Sturm sequences for a spin 4 with anisotropy in a tilted field

A spin 4 has H = D(Sᶻ)² + bSᶻ − 2hSˣ. Enclose the two lowest levels E₀ and E₁ for
  (a) D = 1, b = 2, h = 1
  (b) D = 1, b = 4, h = 3
  (c) D = 1, b = 8, h = 1
  (d) D = 1, b = −6, h = 1

Bounds are rounded outwards (lower ones down, upper ones up), and square roots are rounded up. Percentages come from the rounded numbers as printed, and are rounded up.

(a) In the states with Sᶻ = k − 4, for k = 0 to 8, H is tridiagonal, and the squared element from k to k + 1 is cₖ = h²(k + 1)(8 − k). The diagonal is d = (8, 3, 0, −1, 0, 3, 8, 15, 24), and c = (8, 14, 18, 20, 20, 18, 14, 8). With √c ≤ (2.9, 3.8, 4.3, 4.5, 4.5, 4.3, 3.8, 2.9), Gershgorin gives E₀ ≥ −9.8. Gaussian elimination writes H − E as a sum of squares, weighted by the pivots q₀ = d₀ − E and qₖ₊₁ = dₖ₊₁ − E − cₖ/qₖ. By Sylvester's law of inertia, as many are negative as there are levels below E. They are exact fractions, shown rounded:
E | pivots (rounded) | levels below E
−7.6 | 15.60, 10.09, 6.21, 3.70, 2.20, 1.50, 3.61, 18.72, 31.17 | 0
−7.5 | 15.50, 9.98, 6.10, 3.55, 1.86, −0.23, 92.27, 22.35, 31.14 | 1
−3.4 | 11.40, 5.70, 0.94, −16.69, 4.60, 2.05, 2.62, 13.06, 26.79 | 1
−3.3 | 11.30, 5.59, 0.80, −20.30, 4.29, 1.63, 0.28, −32.47, 27.55 | 2
So −7.6 < E₀ < −7.5 and −3.4 < E₁ < −3.3. E₁ − E₀ is 4.2 to within 2.4%.

(b) The diagonal is d = (0, −3, −4, −3, 0, 5, 12, 21, 32), and c = (72, 126, 162, 180, 180, 162, 126, 72). With √c ≤ (8.5, 11.3, 12.8, 13.5, 13.5, 12.8, 11.3, 8.5), Gershgorin gives E₀ ≥ −29.3.
E | pivots (rounded) | levels below E
−24.8 | 24.80, 18.90, 14.13, 10.34, 7.39, 5.43, 6.97, 27.73, 54.20 | 0
−24.7 | 24.70, 18.79, 13.99, 10.12, 6.92, 3.68, −7.33, 62.90, 55.56 | 1
−15.8 | 15.80, 8.24, −3.49, 59.28, 12.76, 6.70, 3.61, 1.90, 9.97 | 1
−15.7 | 15.70, 8.11, −3.83, 55.01, 12.43, 6.22, 1.64, −40.10, 49.50 | 2
So −24.8 < E₀ < −24.7 and −15.8 < E₁ < −15.7. E₁ − E₀ is 9 to within 1.2%.

(c) The diagonal is d = (−16, −15, −12, −7, 0, 9, 20, 33, 48), and c = (8, 14, 18, 20, 20, 18, 14, 8). With √c ≤ (2.9, 3.8, 4.3, 4.5, 4.5, 4.3, 3.8, 2.9), Gershgorin gives E₀ ≥ −21.7.
E | pivots (rounded) | levels below E
−19.6 | 3.60, 2.38, 1.71, 2.09, 10.02, 26.60, 38.92, 52.24, 67.45 | 0
−19.5 | 3.50, 2.21, 1.18, −2.79, 26.67, 27.75, 38.85, 52.14, 67.35 | 1
−15.5 | −0.50, 16.50, 2.65, 1.71, 3.81, 19.26, 34.57, 48.09, 63.33 | 1
−15.4 | −0.60, 13.73, 2.38, 0.84, −8.44, 26.77, 34.73, 48.00, 63.23 | 2
So −19.6 < E₀ < −19.5 and −15.5 < E₁ < −15.4. E₁ − E₀ is 4.1 to within 2.5%.

(d) The diagonal is d = (40, 27, 16, 7, 0, −5, −8, −9, −8), and c = (8, 14, 18, 20, 20, 18, 14, 8). With √c ≤ (2.9, 3.8, 4.3, 4.5, 4.5, 4.3, 3.8, 2.9), Gershgorin gives E₀ ≥ −16.1.
E | pivots (rounded) | levels below E
−14.1 | 54.10, 40.95, 29.76, 20.50, 13.12, 7.58, 3.72, 1.34, 0.13 | 0
−14 | 54.00, 40.85, 29.66, 20.39, 13.02, 7.46, 3.59, 1.10, −1.28 | 1
−10 | 50.00, 36.84, 25.62, 16.30, 8.77, 2.72, −4.62, 4.03, 0.02 | 1
−9.9 | 49.90, 36.74, 25.52, 16.19, 8.67, 2.59, −5.04, 3.68, −0.28 | 2
So −14.1 < E₀ < −14 and −10 < E₁ < −9.9. E₁ − E₀ is 4.1 to within 2.5%.